Eight impenetrable particles of unequal masses

Point particles of masses 2, 2, 1, 6, 6, 6, 2 and 2 keep that order in a hard box of length 1. H = −Σ(1/mᵢ)∂ᵢ², and ψ vanishes at every contact, so this is a billiard in an 8-simplex. Bound its ground energy E, in units of π².

Bounds are rounded outwards (lower ones down, upper ones up). Percentages come from the printed bounds.

Equal masses m are free fermions with E = 204/m, and adding mass lowers E, so 34 ≤ E ≤ 204.

Let s₀, …, s₈ be the gaps. Their product φ is positive, and its local energy Hφ/φ, whose minimum is a lower bound (Barta), is 1/(s₀s₁) + 1/(s₁s₂) + 2/(s₂s₃) + 1/(3s₃s₄) + 1/(3s₄s₅) + 1/(3s₅s₆) + 1/(s₆s₇) + 1/(s₇s₈). Apply AM–GM with the weights (7, 4, 8, 3, 4, 3, 5, 7)/41. The resulting monomial is least at s = (7, 11, 12, 11, 7, 7, 8, 12, 7)/82, so π²E ≥ 8×41³/(7²⁸·8²⁰·10⁵·11²²·12²⁴·14¹⁴·18⁶·24⁴)^(1/41), or E ≥ 50.96.

Dropping the kinetic energy of every (k + 1)-th particle turns it into a wall that may stand anywhere. A block between walls costs e/length², and by Hölder the blocks together cost at least (Σ∛e)³. Unequal blocks are triangles and tetrahedra, certified by finite elements. Their e and all cube roots are rounded down.

k | frozen particles | blocks' masses and e | cost
1 | 1, 3, 5, 7 | (2) 1/2; (6) 1/6; (6) 1/6; (2) 1/2 | (0.793 + 0.550 + 0.550 + 0.793)³ ≥ 19.37
1 | 2, 4, 6, 8 | (2) 1/2; (1) 1; (6) 1/6; (2) 1/2 | (0.793 + 1 + 0.550 + 0.793)³ ≥ 30.84
2 | 1, 4, 7 | (2, 1) 3.643; (6, 6) 5/6; (2) 1/2 | (1.538 + 0.941 + 0.793)³ ≥ 35.02
2 | 2, 5, 8 | (2) 1/2; (1, 6) 2.475; (6, 2) 1.555 | (0.793 + 1.352 + 1.158)³ ≥ 36.03
2 | 3, 6 | (2, 2) 5/2; (6, 6) 5/6; (2, 2) 5/2 | (1.357 + 0.941 + 1.357)³ ≥ 48.82
3 | 1, 5 | (2, 1, 6) 6.729; (6, 2, 2) 5.063 | (1.887 + 1.717)³ ≥ 46.81
3 | 2, 6 | (2) 1/2; (1, 6, 6) 5.220; (2, 2) 5/2 | (0.793 + 1.734 + 1.357)³ ≥ 58.59
3 | 3, 7 | (2, 2) 5/2; (6, 6, 6) 7/3; (2) 1/2 | (1.357 + 1.326 + 0.793)³ ≥ 41.99
3 | 4, 8 | (2, 2, 1) 9.163; (6, 6, 2) 3.665 | (2.092 + 1.541)³ ≥ 47.95

Each particle moves in k of its k + 1 rows, so E ≥ 19.37 + 30.84 ≥ 50.21, E ≥ (35.02 + 36.03 + 48.82)/2 ≥ 59.93 and E ≥ (46.81 + 58.59 + 41.99 + 47.95)/3 ≥ 65.11. From above, try Πsᵃ, with a power a for each gap.

gap | adjacent Σ1/m | a | Σ(1/m)/(2a − 1) | mean s
s₀ | 1/2 | 5/4 | 1/3 | 3.5/33 = 0.106
s₁ | 1/2 + 1/2 = 1 | 3/2 | 1/2 | 4/33 = 0.121
s₂ | 1/2 + 1 = 3/2 | 7/4 | 3/5 | 4.5/33 = 0.136
s₃ | 1 + 1/6 = 7/6 | 3/2 | 7/12 | 4/33 = 0.121
s₄ | 1/6 + 1/6 = 1/3 | 1 | 1/3 | 3/33 = 0.091
s₅ | 1/6 + 1/6 = 1/3 | 1 | 1/3 | 3/33 = 0.091
s₆ | 1/6 + 1/2 = 2/3 | 5/4 | 4/9 | 3.5/33 = 0.106
s₇ | 1/2 + 1/2 = 1 | 3/2 | 1/2 | 4/33 = 0.121
s₈ | 1/2 | 5/4 | 1/3 | 3.5/33 = 0.106

With Σ(2a + 1) = 33 and the fourth column's sum, Dirichlet's integral gives π²E ≤ 32×31×(713/180)/4. A polynomial factor improves on it:

degree | terms | E ≤ | excess over 65.11 | time
0 | 1 | 99.54 | 53% | 6 ms
1 | 9 | 98.64 | 51% | 5 ms
2 | 45 | 90.02 | 38% | 9 ms
3 | 165 | 87.98 | 35% | 40 ms

So 65.11 ≤ E ≤ 87.98, where the lower bound is that of k = 3. The last trial state has the mean gaps (0.099, 0.125, 0.143, 0.130, 0.088, 0.087, 0.107, 0.123, 0.098).